The minimal polynomial of the cluster model in a field on a triangle

Each site has a spin ½ with Pauli matrices X, Y, Z, and a string is a product of these. Without writing a matrix, find the lowest eigenvalue E₀ of
  (a) H = −X₁Z₂Z₃ − Z₁X₂Z₃ − Z₁Z₂X₃ − X₁ − X₂ − X₃
  (b) H = −X₁Z₂Z₃ − Z₁X₂Z₃ − Z₁Z₂X₃ − Y₁ − Y₂ − Y₃
  (c) H = −X₁Z₂Z₃ − Z₁X₂Z₃ − Z₁Z₂X₃ − 3Y₁ − 3Y₂ − 3Y₃
  (d) H = −2X₁Z₂Z₃ − 2Z₁X₂Z₃ − 2Z₁Z₂X₃ − 3Y₁ − 3Y₂ − 3Y₃

(a) In H², only commuting pairs leave cross terms:
  2(−X₁Z₂Z₃)(−Z₁X₂Z₃) = 2Y₁Y₂
  2(−X₁Z₂Z₃)(−Z₁Z₂X₃) = 2Y₁Y₃
  2(−X₁Z₂Z₃)(−X₁) = 2Z₂Z₃
  2(−Z₁X₂Z₃)(−Z₁Z₂X₃) = 2Y₂Y₃
  2(−Z₁X₂Z₃)(−X₂) = 2Z₁Z₃
  2(−Z₁Z₂X₃)(−X₃) = 2Z₁Z₂
  2(−X₁)(−X₂) = 2X₁X₂
  2(−X₁)(−X₃) = 2X₁X₃
  2(−X₂)(−X₃) = 2X₂X₃
Multiplying on,
  H² = 6 + 2Y₁Y₂ + 2Y₁Y₃ + 2Z₂Z₃ + 2Y₂Y₃ + 2Z₁Z₃ + 2Z₁Z₂ + 2X₁X₂ + 2X₁X₃ + 2X₂X₃
  H³ = −12X₁Z₂Z₃ − 12Z₁X₂Z₃ − 12Z₁Z₂X₃ − 12X₁ − 12X₂ − 12X₃

Try H³ = a + bH + cH². Three of the coefficients require
  X₁Z₂Z₃: −b = −12
  Y₁Y₂: 2c = 0
  constant: a + 6c = 0
The only solution is a = 0, b = 12, c = 0, and it fits every string. No lower degree works, so the eigenvalues are exactly the roots of x³ − 12x = x(x² − 12). The lowest root is −2√3 ≈ −3.4641.

Dividing out that root leaves q(x) = x² − 2√3 x, with q(E₀) = 24, and the projector on the lowest level is
  q(H)/q(E₀) = (1/4)[1 + (√3/3)X₁Z₂Z₃ + (√3/3)Z₁X₂Z₃ + (√3/3)Z₁Z₂X₃ + (√3/3)X₁ + (√3/3)X₂ + (√3/3)X₃ + (1/3)Y₁Y₂ + (1/3)Y₁Y₃ + (1/3)Z₂Z₃ + (1/3)Y₂Y₃ + (1/3)Z₁Z₃ + (1/3)Z₁Z₂ + (1/3)X₁X₂ + (1/3)X₁X₃ + (1/3)X₂X₃].
Its trace is 8·(1/4) = 2, the number of ground states, and each coefficient in the bracket is that string's mean over them. As a check, ⟨H⟩ = −√3/3 − √3/3 − √3/3 − √3/3 − √3/3 − √3/3 = −2√3.

(b) The cross terms are
  2(−X₁Z₂Z₃)(−Z₁X₂Z₃) = 2Y₁Y₂
  2(−X₁Z₂Z₃)(−Z₁Z₂X₃) = 2Y₁Y₃
  2(−Z₁X₂Z₃)(−Z₁Z₂X₃) = 2Y₂Y₃
  2(−Y₁)(−Y₂) = 2Y₁Y₂
  2(−Y₁)(−Y₃) = 2Y₁Y₃
  2(−Y₂)(−Y₃) = 2Y₂Y₃
Multiplying on,
  H² = 6 + 4Y₁Y₂ + 4Y₁Y₃ + 4Y₂Y₃
  H³ = −14X₁Z₂Z₃ − 14Z₁X₂Z₃ − 14Z₁Z₂X₃ − 14Y₁ − 14Y₂ − 14Y₃ + 12X₁X₂X₃ − 12Y₁Y₂Y₃
  H⁴ = 84 + 80Y₁Y₂ + 80Y₁Y₃ + 80Y₂Y₃

Try H⁴ = a + bH + cH² + dH³. Four of the coefficients require
  Y₁Y₂: 4c = 80
  X₁X₂X₃: 12d = 0
  constant: a + 6c = 84
  X₁Z₂Z₃: −b − 14d = 0
The only solution is a = −36, b = 0, c = 20, d = 0, which fits every string and gives x⁴ − 20x² + 36 = (x² − 18)(x² − 2). The factor x² − 18 first vanishes at −3√2 ≈ −4.24 and x² − 2 first vanishes at −√2 ≈ −1.41. The lowest root is −3√2 ≈ −4.2426.

Now q(x) = x³ − 3√2 x² − 2x + 6√2, with q(E₀) = −96√2, and
  q(H)/q(E₀) = (1/8)[1 + (√2/2)X₁Z₂Z₃ + (√2/2)Z₁X₂Z₃ + (√2/2)Z₁Z₂X₃ + (√2/2)Y₁ + (√2/2)Y₂ + (√2/2)Y₃ + Y₁Y₂ + Y₁Y₃ + Y₂Y₃ − (√2/2)X₁X₂X₃ + (√2/2)Y₁Y₂Y₃].
Its trace is 8·(1/8) = 1. As a check, ⟨H⟩ = −√2/2 − √2/2 − √2/2 − √2/2 − √2/2 − √2/2 = −3√2.

(c) The cross terms are
  2(−X₁Z₂Z₃)(−Z₁X₂Z₃) = 2Y₁Y₂
  2(−X₁Z₂Z₃)(−Z₁Z₂X₃) = 2Y₁Y₃
  2(−Z₁X₂Z₃)(−Z₁Z₂X₃) = 2Y₂Y₃
  2(−3Y₁)(−3Y₂) = 18Y₁Y₂
  2(−3Y₁)(−3Y₃) = 18Y₁Y₃
  2(−3Y₂)(−3Y₃) = 18Y₂Y₃
Multiplying on,
  H² = 30 + 20Y₁Y₂ + 20Y₁Y₃ + 20Y₂Y₃
  H³ = −70X₁Z₂Z₃ − 70Z₁X₂Z₃ − 70Z₁Z₂X₃ − 210Y₁ − 210Y₂ − 210Y₃ + 60X₁X₂X₃ − 180Y₁Y₂Y₃
  H⁴ = 2100 + 2000Y₁Y₂ + 2000Y₁Y₃ + 2000Y₂Y₃

Try H⁴ = a + bH + cH² + dH³. Four of the coefficients require
  Y₁Y₂: 20c = 2000
  X₁X₂X₃: 60d = 0
  constant: a + 30c = 2100
  X₁Z₂Z₃: −b − 70d = 0
The only solution is a = −900, b = 0, c = 100, d = 0, which fits every string and gives x⁴ − 100x² + 900 = (x² − 90)(x² − 10). The factor x² − 90 first vanishes at −3√10 ≈ −9.49 and x² − 10 first vanishes at −√10 ≈ −3.16. The lowest root is −3√10 ≈ −9.4868.

Now q(x) = x³ − 3√10 x² − 10x + 30√10, with q(E₀) = −480√10, and
  q(H)/q(E₀) = (1/8)[1 + (√10/10)X₁Z₂Z₃ + (√10/10)Z₁X₂Z₃ + (√10/10)Z₁Z₂X₃ + (3√10/10)Y₁ + (3√10/10)Y₂ + (3√10/10)Y₃ + Y₁Y₂ + Y₁Y₃ + Y₂Y₃ − (√10/10)X₁X₂X₃ + (3√10/10)Y₁Y₂Y₃].
Its trace is 8·(1/8) = 1. As a check, ⟨H⟩ = −√10/10 − √10/10 − √10/10 − 3·(3√10/10) − 3·(3√10/10) − 3·(3√10/10) = −3√10.

(d) The cross terms are
  2(−2X₁Z₂Z₃)(−2Z₁X₂Z₃) = 8Y₁Y₂
  2(−2X₁Z₂Z₃)(−2Z₁Z₂X₃) = 8Y₁Y₃
  2(−2Z₁X₂Z₃)(−2Z₁Z₂X₃) = 8Y₂Y₃
  2(−3Y₁)(−3Y₂) = 18Y₁Y₂
  2(−3Y₁)(−3Y₃) = 18Y₁Y₃
  2(−3Y₂)(−3Y₃) = 18Y₂Y₃
Multiplying on,
  H² = 39 + 26Y₁Y₂ + 26Y₁Y₃ + 26Y₂Y₃
  H³ = −182X₁Z₂Z₃ − 182Z₁X₂Z₃ − 182Z₁Z₂X₃ − 273Y₁ − 273Y₂ − 273Y₃ + 156X₁X₂X₃ − 234Y₁Y₂Y₃
  H⁴ = 3549 + 3380Y₁Y₂ + 3380Y₁Y₃ + 3380Y₂Y₃

Try H⁴ = a + bH + cH² + dH³. Four of the coefficients require
  Y₁Y₂: 26c = 3380
  X₁X₂X₃: 156d = 0
  constant: a + 39c = 3549
  X₁Z₂Z₃: −2b − 182d = 0
The only solution is a = −1521, b = 0, c = 130, d = 0, which fits every string and gives x⁴ − 130x² + 1521 = (x² − 117)(x² − 13). The factor x² − 117 first vanishes at −3√13 ≈ −10.82 and x² − 13 first vanishes at −√13 ≈ −3.61. The lowest root is −3√13 ≈ −10.8167.

Now q(x) = x³ − 3√13 x² − 13x + 39√13, with q(E₀) = −624√13, and
  q(H)/q(E₀) = (1/8)[1 + (2√13/13)X₁Z₂Z₃ + (2√13/13)Z₁X₂Z₃ + (2√13/13)Z₁Z₂X₃ + (3√13/13)Y₁ + (3√13/13)Y₂ + (3√13/13)Y₃ + Y₁Y₂ + Y₁Y₃ + Y₂Y₃ − (2√13/13)X₁X₂X₃ + (3√13/13)Y₁Y₂Y₃].
Its trace is 8·(1/8) = 1. As a check, ⟨H⟩ = −2·(2√13/13) − 2·(2√13/13) − 2·(2√13/13) − 3·(3√13/13) − 3·(3√13/13) − 3·(3√13/13) = −3√13.